Ground-state conditions on ⟨ZZ⟩ for the spin-1/2 XXZ model in a field on the bilayer martini lattice, J = (1, 1, 1, 1), Δ = 0.5, h = 3.5

Spins 1/2 with Pauli matrices X, Y, Z sit on the infinite bilayer martini lattice. Its 2D cell has eight sites (A1 to A6, B1, B2), and B1(0,−1) is B1 shifted by (0,−1) cells. Each cell's 16 bonds form four symmetry classes:
class 1, J₁ = 1: A1–A2, A1–A4, A2–A4, A3–A5, A3–A6, A5–A6 (in a layer, making triangles)
class 2, J₂ = 1: A1–B1(0,−1), A2–B1(−1,0), A3–B2(−1,0), A4–B1, A5–B2, A6–B2(0,−1) (in a layer, making three-arm stars)
class 3, J₃ = 1: A1–A6, A2–A3, A4–A5 (rungs, making dimers)
class 4, J₄ = 1: B1–B2 (rungs, making dimers)
H = Σ J (XᵢXⱼ + YᵢYⱼ + Δ ZᵢZⱼ) − h Σ Zᵢ counts each bond once, with Δ = 0.5 and h = 3.5. Bound z₂, the mean of ⟨ZZ⟩ over the class-2 bonds, from both sides, for every periodic state that has the least energy per site, e.

Bounds and ranges are rounded outwards (lower ends down, upper ends up), and a tiny safety margin can shift even round values. Widths and percentages come from the printed numbers.

Let t₁, t₂, t₃, t₄ be the means of ⟨XX + YY⟩ over each class, z₁, z₂, z₃, z₄ those of ⟨ZZ⟩ over each class and m(A), m(B) those of ⟨Z⟩ over each letter's sites. Then e = 0.75 t₁ + 0.75 t₂ + 0.375 t₃ + 0.125 t₄ + 0.375 z₁ + 0.375 z₂ + 0.1875 z₃ + 0.0625 z₄ − 2.625 m(A) − 0.875 m(B). Averaged over spin rotations about z, a bond has ⟨XX⟩ = ⟨YY⟩ = t/2. A ground state is stationary, ⟨[H, O]⟩ = 0 for any local O. It is also stable, ⟨P†[H, P]⟩ ≥ 0, as no local operator P can lower its energy (Bratteli–Kishimoto–Robinson). Both conditions are linear in the state, so they survive averaging over symmetries.

Call A1 site 0 and its neighbours A2, A4, B1(0,−1), A6 sites 1 to 4. Then
  [H, X₀]/2i = −3.5 Y₀ + 0.5 Y₀Z₁ + 0.5 Y₀Z₂ + 0.5 Y₀Z₃ + 0.5 Y₀Z₄ − Z₀Y₁ − Z₀Y₂ − Z₀Y₃ − Z₀Y₄
  [H, Y₀]/2i = 3.5 X₀ − 0.5 X₀Z₁ − 0.5 X₀Z₂ − 0.5 X₀Z₃ − 0.5 X₀Z₄ + Z₀X₁ + Z₀X₂ + Z₀X₃ + Z₀X₄
For P = aX₀ + ibY₀, stability reads a²(3.5 m(A) − z₁ − 0.5 z₂ − 0.5 z₃ − t₁ − 0.5 t₂ − 0.5 t₃) + 2ab(−3.5 + 1.5 m(A) + 0.5 m(B)) + b²(3.5 m(A) − z₁ − 0.5 z₂ − 0.5 z₃ − t₁ − 0.5 t₂ − 0.5 t₃) ≥ 0 for all real a and b. In particular a = ±b gives 10m(A) − 2z₁ − z₂ − z₃ − 2t₁ − t₂ − t₃ − 7 + m(B) ≥ 0 and 4m(A) − 2z₁ − z₂ − z₃ − 2t₁ − t₂ − t₃ + 7 − m(B) ≥ 0.

Any state bounds e from above. These repeat a unit along the given cell vectors, perhaps with commuting or disjoint gates on top, so that interval arithmetic can evaluate them on the infinite lattice.
optimized unit | repeated by | e ≤
24 unentangled spins | (1,1) (1,−2) | −2.7980
24 spins with 48 commuting gates exp(−iθSᶻSᶻ), one a bond, in local axes | (1,1) (1,−2) | −2.9029
one 16-site and one 8-site cluster | (1,1) (1,−2) | −2.8972
one 16-site and one 8-site cluster joined by five 4-site gates | (1,1) (1,−2) | −2.9398

The matrix ⟨P†Q⟩ over any list of operators is positive semidefinite in every state. A ground state averaged over symmetries keeps its energy, so entries can be equated under translations and 12 point operations, and many vanish or coincide by spin symmetries and time reversal. Optimizing over the remaining entries, or moments, is a semidefinite program, whose dual certificate is verified in interval arithmetic. Lists are centred on A1 and B1, with 1 included, and reach is the sum of an operator's sites' distances from the centre, in bonds. This positivity uses X, Y, Z to reach 3 (72+78); H's own bond strings to reach 4 (48+57); other Pauli strings on bonds to reach 2 (30+24); products of spins two steps apart to reach 2 (108+135). Stability uses X, Y, Z to reach 2 (36+42); bond strings to reach 1 (36+36). The equations come from those short products O of two listed operators whose commutator needs no new moment. Each row minimizes and maximizes z₂, and also e where no trial energy is assumed.
row | constraints | moments | equations | z₂ | width, of the possible 2 | e | seconds for z₂
1 | positivity, and e at most the unentangled state's | 1181 | 0 | −0.465 to 0.660 | 56% | ≥ −3.0366 | 3
2 | positivity, and e at most the best trial state's | 1181 | 0 | −0.293 to 0.430 | 36% | ≥ −3.0366 | 3
3 | positivity and stationarity, with no trial state | 1181 | 19 | −0.994 to 1.000 | 99.7% | −3.0353 to 4.5001 | 2
4 | row 3, and stability for P on one site | 1181 | 19 | −0.490 to 1.000 | 75% | −3.0353 to −2.4999 | 3
5 | row 3, and stability for sums of one-site operators | 1234 | 24 | −0.464 to 0.768 | 62% | −3.0353 to −2.5001 | 5
6 | row 5, with bond strings in those sums | 1482 | 59 | −0.337 to 0.699 | 52% | −3.0343 to −2.5204 | 8
7 | row 6 without stationarity | 1482 | 0 | −0.359 to 0.700 | 53% | −3.0352 to −2.5193 | 8
8 | row 6, and e at most the best trial state's | 1482 | 59 | −0.214 to 0.383 | 30% | ≥ −3.0343 | 6
9 | row 8 with longer lists | 3279 | 187 | −0.117 to 0.348 | 23% | ≥ −3.0159 | 56

Row 9 takes other Pauli strings on bonds to reach 4 (96+114); products of spins two steps apart to reach 3 (144+135); three-spin products to reach 2 (162+162) for positivity and X, Y, Z to reach 3 (72+78); bond strings to reach 2 (45+36) for stability. The trial energy alone (row 2) leaves a window of 0.723, stability and stationarity alone (row 6) leave 1.036, and together (row 8) they leave 0.597. With no wavefunction at all, the conditions prove e ≤ −2.5204, which is weaker than even the unentangled state.

The rows' certificates aren't printed. Row 9 gives the best lower bound on e, and a trial state the best upper one. So −3.0159 ≤ e ≤ −2.9398, which is 0.1418 to 0.2179 below the unentangled state's −2.7980. Diagonalizing 16 sites with periods (1,0) (1,−2) gives an uncertified −2.9421.
The result is −0.117 ≤ z₂ ≤ 0.348, from row 9. The unentangled state has 0.409, which is ruled out, and the best trial state has 0.142. Row 8 also bounds other symmetry-averaged means:
mean | proved range
t₁ | −0.524 to −0.189
t₂ | −1.047 to −0.533
t₃ | −1.115 to −0.404
XX on A1–B2(0,−1) (2 steps apart) | 0.198 to 0.440
XX on A1–A3 (2 steps apart) | 0.073 to 0.226
XX on A1–A5(0,−1) (3 steps apart) | −0.430 to −0.049

At other fields, row 6 needs no trial state to give:
h | z₂ | e | width of e's range, relative to its lower end
0.5 | −0.718 to 0.162 | −2.2186 to −0.7549 | 66%
1.5 | −0.712 to 0.257 | −2.3384 to −1.0200 | 56%
2.5 | −0.656 to 0.484 | −2.6011 to −1.6651 | 36%
4.5 | 0.141 to 0.895 | −3.6630 to −3.4999 | 4.5%
5.5 | 0.999 to 1.000 | −4.5001 to −4.4999 | 0.0044%
7.5 | 0.999 to 1.000 | −6.5001 to −6.4999 | 0.0031%